Two unequal rooms joined by two doors

The hard box 0 < x < 6, 0 < y < 8 has a thin hard wall at x = 4, open for 0 < y < 1 and 4 < y < 8. Bound the lowest levels of the continuum −∇².

Bounds, including those on the lowest level's shift, are rounded outwards (lower ones down, upper ones up). Gaps, percentages and the shift come from the printed numbers.

Without the wall, the first levels are 25π²/576 = 0.4284 and 13π²/144 = 0.8910. With the doors shut, the first is 5π²/64 = 0.771063. At energy E, the mode sin qy with q = mπ/8 has κ = √(q² − E), and with unit value at the wall and zero at both ends, its slope drops there by D = κ(coth 4κ + coth 2κ).

Weinstein's method lowers the levels by relaxing ψ = 0 on the wall to the single condition ∫gψ dy = 0. Take g = 1 on (1.25, 3.75) and 6 on (3.75, 4), so that G = ∫g sin qy dy = [cos(5q/4) + 5 cos(15q/4) − 6 cos(4q)]/q. At E = 0.613:

m | κ | D | G | G²/D ≤
1 | 0.67734i | −1.3195 | 3.4938 | −9.250
2 | 0.06205 | 0.7577 | 2.103 | 5.837
3 | 0.8803 | 1.816 | −1.149 | 0.727
4 | 1.3618 | 2.735 | −1.1225 | 0.461
5 | 1.8006 | 3.604 | 0.807 | 0.181
6 | 2.222 | 4.445 | 0.366 | 0.031
7 | 2.635 | 5.270 | −1.502 | 0.429
8 | 3.0425 | 6.085 | −1.010 | 0.168
9 | 3.4465 | 6.893 | 1.011 | 0.149
10 | 3.848 | 7.696 | 0.870 | 0.099

The later terms add at most 1.148, for a total of at most −0.02. A negative total means that the constraint removes the one level below E, so λ₁ ≥ 0.613. From above, let ψ solve −∇²ψ = Eψ in each room. Across the doors it is piecewise linear, with 0 at the ends and 0 at 0.5, 2 at 4.5 and 3 at 6. Its transform is F = [−4 sin(4q) + 10/3 sin(9q/2) + 13/6 sin(6q)]/q². At E = 0.629:

m | κ | D | F | F²D ≤
1 | 0.68905i | −1.564 | 5.1964 | −42.23
2 | 0.1102i | 0.7255 | −5.5804 | 22.60
3 | 0.8712 | 1.799 | 1.989 | 7.12
4 | 1.356 | 2.724 | 0.955 | 2.49
5 | 1.796 | 3.595 | −0.955 | 3.28
6 | 2.2187 | 4.4380 | −0.16444 | 0.13
7 | 2.632 | 5.264 | 0.241 | 0.31
8 | 3.040 | 6.080 | 0.338 | 0.70
9 | 3.444 | 6.888 | −0.2496 | 0.43
10 | 3.846 | 7.692 | −0.3402 | 0.90

The later terms add at most 4.00, for a total of at most −0.27. This has the sign of ∫|∇ψ|² − Eψ², so λ₁ ≤ 0.629. With several functions of each kind the sums become matrices, whose negative eigenvalues count the levels. The first row below starts afresh, with a constant g on each piece of wall and a single hat function in each door, and later rows subdivide these, most finely near the wall's tips.

functions g, ψ | λ₁ | λ₂ | λ₃ | λ₄ | λ₁'s gap/shift | time
1, 2 | 0.577 to 0.655 | 1.032 to 1.065 | 1.506 to 1.574 | 1.66 to 2.03 | 52% | 0.1 s
6, 5 | 0.6165 to 0.6257 | 1.052 to 1.062 | 1.540 to 1.554 | 1.903 to 1.954 | 6.1% | 0.1 s
12, 12 | 0.6187 to 0.6207 | 1.053 to 1.055 | 1.542 to 1.546 | 1.909 to 1.917 | 1.3% | 0.2 s
24, 26 | 0.61946 to 0.61967 | 1.053 to 1.054 | 1.543 to 1.544 | 1.910 to 1.912 | 0.14% | 0.3 s

The shift of λ₁ from the shut room is 0.1513 to 0.1517, and the table divides by the first. That is 44% of what removing the wall would give, with 63% of it open.